Deep tunnelling of CD₃ in 2-methylbenzofuran

The CD₃ group of 2-methylbenzofuran (SMILES Cc1cc2ccccc2o1) turns about its C–C bond. In cm⁻¹, on 2π-periodic functions,

H = −2.76 d²/dφ² + V, V = 467(1 − cos 3φ)/2 − 14(1 − cos 6φ)/2.

V was fitted to MP2/def2-TZVP energies along a relaxed scan, and F = 2.76 comes from the reduced moment of inertia; the rounded numbers define H.

The ground state, of energy E₀, has period 2π/3. The lowest level whose state gains a phase exp(2πi/3) over that angle lies higher by δ. Bound δ without subtracting two energies. All claims are about this model, not about experiment.

Bounds on E₀, δ and the integrals M and R are rounded outwards (lower ones down, upper ones up), but the tabulated q± and ψ± to the nearest. Ratios, percentages and bounds on δ come from the printed numbers.

Put θ = 3φ, let ψ be the ground state, and write M = ∫ψ² dθ and R = ∫ψ⁻² dθ over one period. Write the other state as fψ, with f(θ + 2π) = exp(2πi/3)f(θ). Then δ = min 24.84∫ψ²|f′|²/∫ψ²|f|². Over any period f changes by √3|f|, so by Cauchy–Schwarz 3|f|² ≤ R∫ψ²|f′|², and δ ≥ 74.52/(MR). Since 4·14 < 467, V rises all the way from θ = 0 to π, and ψ falls. Now try f = 1 + (exp(2πi/3) − 1)t, with t(θ) = R⁻¹∫₀^θ ψ⁻². It has |f|² = 1 − 3t(1 − t), and ψ²t ≤ θ/R up to π, so ∫ψ²|f|² ≥ M − 3π²/R and δ ≤ 74.52/(MR − 3π²).

A rough E₀ is enough. With c = cos θ, exp(1.9c) has local energy 129.8276 − 186.304c + 103.6724c² ≥ 46.1, which is Barta's lower bound. The state cos^8(θ/2) has ⟨c⟩ = 8/9 and energy 24.84·8²/60 + 467/18 − 14·17/(9·10) ≈ 26.50 + 25.94 − 2.64. So 46.1 ≤ E₀ ≤ 49.8.

Start at the barrier top with ψ = 1, ψ′ = 0, and follow ψ″ = qψ, q = (V − E₀)/24.84, into the well. By Sturm's comparison a larger q makes ψ larger. On 4 steps of 45°, use q₊ = (max V − 46.1)/24.84 or q₋ = (min V − 49.8)/24.84, with values of ψ± at each step's end:

θ | V | q₋ | q₊ | ψ₋ | ψ₊
180° to 135° | 467.0 to 391.6 | 13.76 | 16.94 | 9.24 | 12.7
135° to 90° | 391.6 to 219.5 | 6.832 | 13.91 | 86.5 | 249
90° to 45° | 219.5 to 61.4 | 0.4666 | 6.981 | 287 | 2390
45° to 0° | 61.4 to 0.0 | −2.005 | 0.6156 | held | 8170

The first entries are cosh(3.710π/4) and cosh(4.116π/4). ψ₋ is held constant from the step on which it would turn down, since the true ψ keeps rising. Integrating exactly, M ≤ 2∫ψ₊² ≤ 4.76×10⁷ and R ≤ 2∫ψ₋⁻² ≤ 0.540, which already proves δ ≥ 2.89×10⁻⁶ cm⁻¹. The table refines the steps, and its starred rows use 49.497 ≤ E₀ ≤ 49.498, from 11 plane waves and a Schur complement.

steps | M | R | δ | upper/lower | time
4 | [189000, 4.76×10⁷] | [0.485, 0.540] | [2.89×10⁻⁶, 0.000814] | 280 | 2 ms
20 | [2360000, 7820000] | [0.4871, 0.4928] | [1.93×10⁻⁵, 6.49×10⁻⁵] | 3.4 | 2 ms
100 | [3630000, 5200000] | [0.4878, 0.4907] | [2.92×10⁻⁵, 4.21×10⁻⁵] | 1.44 | 7 ms
500 | [3950000, 4790000] | [0.4881, 0.4905] | [3.17×10⁻⁵, 3.87×10⁻⁵] | 1.22 | 40 ms
2500 | [4020000, 4710000] | [0.4881, 0.4904] | [3.22×10⁻⁵, 3.80×10⁻⁵] | 1.18 | 200 ms
2500* | [4071000, 4107000] | [0.490173, 0.490199] | [3.701×10⁻⁵, 3.735×10⁻⁵] | 1.0092 | 200 ms
20000* | [4086700, 4091300] | [0.4901837, 0.4901874] | [3.7157×10⁻⁵, 3.7201×10⁻⁵] | 1.0012 | 1.3 s

At 2500 steps the rough E₀ accounts for 94% of ln(upper/lower). In the end E₀ is known to 0.001 cm⁻¹ and δ to 4.4×10⁻⁸, or 0.12% of itself; subtraction would need both levels to 10 digits (uncertified, it gives 3.7178×10⁻⁵). Half a tunnelling period of the CD₃ group in 2-methylbenzofuran is about 4.5×10⁻⁷ s. Mathieu's deep-well formula 149.04·√(2/π)·s^(3/4)·exp(−4√s), with s = 467/24.84 ≈ 18.8003 and the term −14(1 − cos 6φ)/2 ignored, gives 3.15×10⁻⁵, or 0.848 times the lower bound.

Gaps and ratios use the printed bounds unless stated. Intermediate decimals and uncertified values are each rounded from full precision. The final bounds are the row with 20000 steps, and the worked staircase is the first row.